What does it cost to align the spins of Xe¹³⁺?

Xe¹³⁺ (niobium-like xenon) has 41 electrons and a fixed nucleus, with H = Σᵢ(−½∇ᵢ² − 54/rᵢ) + W (continuum, nonrelativistic, atomic units), where W sums 1/rᵢⱼ over 820 pairs. Bound the lowest energy E(S) at total spin S = 1/2, 7/2, 13/2, 19/2, 25/2, 31/2, 39/2 and 41/2, and compare it with the ground state's, E₀.

Bounds, including those on the percentage cost of full polarization, are rounded outwards (lower ones down, upper ones up). Gaps and percentages come from the printed numbers.

The Hartree–Fock determinant [Kr] 4d⁵ ⁶S gives E₀ ≤ −7174. A multiplet of spin S or more has a component with 41/2 + S electrons up and 41/2 − S down, which fill levels separately. Without W, shell n holds n² of each at −1458/n²:

S | up, by shell | down, by shell | Σ 1/(2n²) | E(S) ≥
1/2 | 1 + 4 + 9 + 7 | 1 + 4 + 9 + 6 | 109/32 | −9933
7/2 | 1 + 4 + 9 + 10 | 1 + 4 + 9 + 3 | 109/32 | −9933
13/2 | 1 + 4 + 9 + 13 | 1 + 4 + 9 | 109/32 | −9933
19/2 | 1 + 4 + 9 + 16 | 1 + 4 + 6 | 10/3 | −9720
25/2 | 1 + 4 + 9 + 16 + 3 | 1 + 4 + 3 | 242/75 | −9409
31/2 | 1 + 4 + 9 + 16 + 6 | 1 + 4 | 78/25 | −9098
39/2 | 1 + 4 + 9 + 16 + 10 | 1 | 27/10 | −7874
41/2 | 1 + 4 + 9 + 16 + 11 | 0 | 111/50 | −6474

This already excludes S = 41/2 for the ground state. Smearing the 41 electrons to Gaussians of width s lowers their repulsion, and their difference from a screening charge (charges q shaped like exp(−r²/a²)) has a positive Coulomb energy. Dropping that square gives Onsager's inequality W ≥ Σᵢu(rᵢ) − D, with u(r) = maxₛ[Σq erf(r/√(a² + s²))/r − 1/(√(2π)s)] and D = ΣΣqq′/√(π(a² + a′²)). That leaves independent electrons, whose lowest levels we add up. In −½∇² − 54/r + u with no condition on the spin, (q, a) = (1.8, 0.028), (6, 0.081), (16.7, 0.22), (16.5, 0.61) gives D ≤ 2400.58 and, per electron, the lower bounds 1s² −1236.55, 2s² −199.20, 2p⁶ −189.14, 3s² −49.81, 3p⁶ −45.39, 3d¹⁰ −36.95, 4s² −16.86, 4p⁶ −15.17, 4d⁵ −12.15, so E₀ ≥ −4933.29 − 2400.58 ≥ −7334.

Refitting the screening for each S, and taking a determinant of that spin, brackets each excitation energy:

S | determinant | E(S) ≤ | E(S) ≥ | E(S) − E₀
1/2 | [Kr] 4d⁵ | −7174 | −7334 | 0 to 160
7/2 | [Ar] 3d¹⁰ 4s² 4p⁵ 4d⁵ 4f | −7168 | −7328 | 0 to 166
13/2 | [Ar] 3d¹⁰ 4s 4p³ 4d⁵ 4f⁴ | −7149 | −7306 | 0 to 185
19/2 | [Ar] 3d⁷ 4s 4p³ 4d⁵ 4f⁷ | −7066 | −7215 | 0 to 268
25/2 | [Ne] 3s² 3p⁵ 3d⁵ 4s 4p³ 4d⁵ 4f⁷ 5s 5p² | −6962 | −7102 | 72 to 372
31/2 | [Ne] 3s 3p³ 3d⁵ 4s 4p³ 4d⁵ 4f⁷ 5s 5p³ 5d² | −6827 | −6957 | 217 to 507
39/2 | 1s² 2s 2p³ 3s 3p³ 3d⁵ 4s 4p³ 4d⁵ 4f⁷ 5s 5p³ 5d⁵ 5f | −6005 | −6101 | 1073 to 1329
41/2 | 1s 2s 2p³ 3s 3p³ 3d⁵ 4s 4p³ 4d⁵ 4f⁷ 5s 5p³ 5d⁵ 5f² | −4729 | −4805 | 2369 to 2605

Here are the certificates for four of these rows. For S = 19/2, (q, a) = (1.8, 0.028), (6.5, 0.083), (14.4, 0.23), (18.1, 0.61) and D ≤ 2259.03 (the unrounded sum of self-energies near 46.2, 203, 360, 214 and cross terms near 151, 126, 60.2, 432, 216, 451). For S = 25/2, (q, a) = (2, 0.029), (7, 0.088), (13.2, 0.25), (18.4, 0.66) and D ≤ 2111.56 (the unrounded sum of self-energies near 55.0, 222, 278, 205 and cross terms near 170, 118, 62.9, 393, 218, 388). For S = 39/2, (q, a) = (2.4, 0.033), (6.1, 0.12), (16, 0.35), (16.4, 0.9) and D ≤ 1638.25 (the unrounded sum of self-energies near 69.6, 124, 292, 119 and cross terms near 133, 123, 49.3, 298, 124, 307). For S = 41/2, (q, a) = (2, 0.047), (6.8, 0.14), (16.5, 0.38), (15.6, 0.93) and D ≤ 1523.91 (the unrounded sum of self-energies near 34.0, 132, 286, 104 and cross terms near 104, 97.2, 37.8, 313, 127, 289). Lower bounds on the filled levels:

subshell | S = 19/2 | S = 25/2 | S = 39/2 | S = 41/2
1s | 1↑ 1↓ −1243.65 | 1↑ 1↓ −1250.16 | 1↑ 1↓ −1290.61 | 1↑ −1313.93
2s | 1↑ 1↓ −205.38 | 1↑ 1↓ −211.61 | 1↑ −237.05 | 1↑ −244.83
2p | 3↑ 3↓ −195.55 | 3↑ 3↓ −201.94 | 3↑ −230.16 | 3↑ −239.64
3s | 1↑ 1↓ −53.11 | 1↑ 1↓ −57.02 | 1↑ −68.82 | 1↑ −71.40
3p | 3↑ 3↓ −48.86 | 3↑ 2↓ −52.91 | 3↑ −65.55 | 3↑ −68.48
3d | 5↑ 2↓ −40.92 | 5↑ −45.44 | 5↑ −59.65 | 5↑ −62.67
4s | 1↑ −17.92 | 1↑ −19.52 | 1↑ −24.18 | 1↑ −25.01
4p | 3↑ −16.23 | 3↑ −17.82 | 3↑ −22.61 | 3↑ −23.52
4d | 5↑ −13.19 | 5↑ −14.79 | 5↑ −19.72 | 5↑ −20.61
4f | 7↑ −9.44 | 7↑ −10.98 | 7↑ −15.75 | 7↑ −16.49
5s | empty | 1↑ −9.01 | 1↑ −10.48 | 1↑ −10.77
5p | empty | 2↑ −8.32 | 3↑ −9.77 | 3↑ −10.08
5d | empty | empty | 5↑ −8.50 | 5↑ −8.78
5f | empty | empty | 1↑ −6.85 | 2↑ −7.05

So E(19/2) ≥ −4955.82 − 2259.03 ≥ −7215, E(25/2) ≥ −4990.41 − 2111.56 ≥ −7102, E(39/2) ≥ −4462.47 − 1638.25 ≥ −6101 and E(41/2) ≥ −3280.93 − 1523.91 ≥ −4805. As −7102 > −7174, every ground state of Xe¹³⁺ has S ≤ 23/2. S = 19/2 is not excluded: its determinant is 108 above the best one, but its gap is 149. Between neighbouring rows the bounds prove E(25/2) < E(31/2), E(31/2) < E(39/2) and E(39/2) < E(41/2).

Each gap, split by evaluating the steps in the determinant, against its exchange energy X (uncertified):

S | gap | smearing loss | dropped square | the rest | X | gap/X
1/2 | 160 | 70 | 88 | 2 | 170 | 0.94
7/2 | 160 | 69 | 88 | 3 | 170 | 0.94
13/2 | 157 | 68 | 87 | 2 | 172 | 0.91
19/2 | 149 | 64 | 83 | 2 | 168 | 0.89
25/2 | 140 | 60 | 79 | 1 | 164 | 0.85
31/2 | 130 | 55 | 73 | 2 | 162 | 0.80
39/2 | 96 | 39 | 55 | 2 | 148 | 0.65
41/2 | 76 | 28 | 47 | 1 | 135 | 0.56

From S = 1/2 to 41/2 the antiparallel pairs, which no Fermi hole keeps apart, go from 420 to 0, and the smearing loss from 41% to 21% of X. Full polarization costs between 33.0% and 35.6% of the total binding energy.